Quantum Max Cut on a triangle-free graph with 13 vertices and 20 edges

On 13 qubits, hᵢⱼ = (1 − SWAPᵢⱼ)/2 projects on a singlet. Bound the top eigenvalue λ of Σ hᵢⱼ over the 20 edges 1–2, 1–6, 2–3, 2–8, 3–4, 3–9, 3–13, 4–5, 5–6, 5–8, 6–7, 6–11, 7–8, 7–12, 8–9, 9–10, 10–11, 10–13, 11–12, 12–13.

Bounds are rounded outwards (lower ones down, upper ones up). Percentages come from the printed bounds, and the share of λ that the matching achieves is rounded down.

Any state's score bounds λ from below. A maximum cut, {1,2,4,5,7,9,11,13} | {3,6,8,10,12}, misses 1–2, 4–5, and scores 18/2 as a product state. Singlets on the matching 2–8, 3–13, 4–5, 6–11, 7–12, 9–10 leave 1/4 on the other edges, and score 6 + 14/4 = 9.5.

From above, a star of d edges has Σh ≤ (d+1)/2, so the positive parts of 2⟨h⟩ − 1 form a fractional matching. Its dual, yᵢ + yⱼ ≥ 1 with y = 1/2 on every vertex, gives λ ≤ (20 + 6.5)/2 = 13.25.

Squares of Hermitian operators are nonnegative, and expand by h² = h and {hᵢⱼ, hᵢₖ} = (hᵢⱼ + hᵢₖ − hⱼₖ)/2. Images are under (1 4)(2 5)(3 6)(7 9)(10 12)(11 13).
  (4 − 3h₁,₂ − 2h₁,₆)² = 16 − 12h₁,₂ − 9h₁,₆ − 3h₂,₆, weight 2, 2 images
  (3 − 2h₁,₂ − (h₂,₃ + h₂,₈))² = 9 − 6h₁,₂ − 3.5(h₂,₃ + h₂,₈) − (h₁,₃ + h₁,₈) − 0.5h₃,₈, weight 11, 2 images
  (8 − 3h₁,₆ − 2h₅,₆ − 4(h₆,₇ + h₆,₁₁))² = 64 − 24h₁,₆ − 17h₅,₆ − 30(h₆,₇ + h₆,₁₁) − 3h₁,₅ − 6(h₁,₇ + h₁,₁₁) − 4(h₅,₇ + h₅,₁₁) − 8h₇,₁₁, weight 3, 2 images
  (4 − (h₂,₈ + h₅,₈) − 2(h₇,₈ + h₈,₉))² = 16 − 4.5(h₂,₈ + h₅,₈) − 8(h₇,₈ + h₈,₉) − 0.5h₂,₅ − (h₂,₇ + h₂,₉ + h₅,₇ + h₅,₉) − 2h₇,₉, weight 11
  (2 − (h₇,₁₂ + h₁₁,₁₂ + h₁₂,₁₃))² = 4 − 2(h₇,₁₂ + h₁₁,₁₂ + h₁₂,₁₃) − 0.5(h₇,₁₁ + h₇,₁₃ + h₁₁,₁₃), weight 45, 2 images
The weighted sum is ≥ 0, with constant 2×2×16 + 2×11×9 + 2×3×64 + 11×16 + 2×45×4 = 1182. Dropping non-edges, each coefficient of −h should reach 90:
  1–2, 4–5: 2×12 + 11×6 = 90
  1–6, 3–4: 2×9 + 3×24 = 90
  2–3, 5–6: 11×3.5 + 3×17 = 89.5, short by 0.5 each
  2–8, 5–8: 11×3.5 + 11×4.5 = 88, short by 2 each
  3–9, 6–7: 3×30 = 90
  3–13, 6–11: 3×30 = 90
  7–8, 8–9: 11×8 = 88, short by 2 each
  7–12, 9–10: 45×2 = 90
  10–11, 12–13: 45×2 = 90
  10–13, 11–12: 45×2 = 90
Since h ≤ 1, λ ≤ (1182 + 9)/90 < 13.2334.

Diagonalization certifies 11.8424 ≤ λ ≤ 11.8425. Measured from the lower end, the stars are 12% off and these squares 12%. At level k of a hierarchy, a semidefinite program finds the best sum of squares of degree-k polynomials in Paulis or swaps:
  Pauli level 1 (42 moments): λ ≤ 18.1187, 53% off
  swap level 1 (1137 moments, 0.5 s): λ ≤ 12.3641, 4.4% off
  Pauli level 2 (1137 moments, 1 s): λ ≤ 12.1215, 2.4% off

Uncertified ⟨h⟩ at swap level 1 (in brackets, the top eigenstate), for one edge of each symmetry class: 0.79 (0.60) on 1–2, 0.53 (0.60) on 1–6, 0.57 (0.66) on 2–3, 0.49 (0.48) on 2–8, 0.61 (0.54) on 3–9, 0.62 (0.50) on 3–13, 0.64 (0.63) on 7–8, 0.64 (0.61) on 7–12, 0.63 (0.63) on 10–11, 0.67 (0.68) on 10–13. The relaxation puts 24.269 on the 78 pairs within {1…13}, where a total spin ≥ 1/2 allows (13 − 1)(13 + 3)/8 = 24. That constraint alone gives 12.3241, closing 8% of the gap.

By the printed squares alone, the matching achieves 9.5/13.2334 ≥ 71.7% of λ. With an integral matching the star formula would read (20 + 6)/2 = 13, which the squares miss but diagonalization confirms.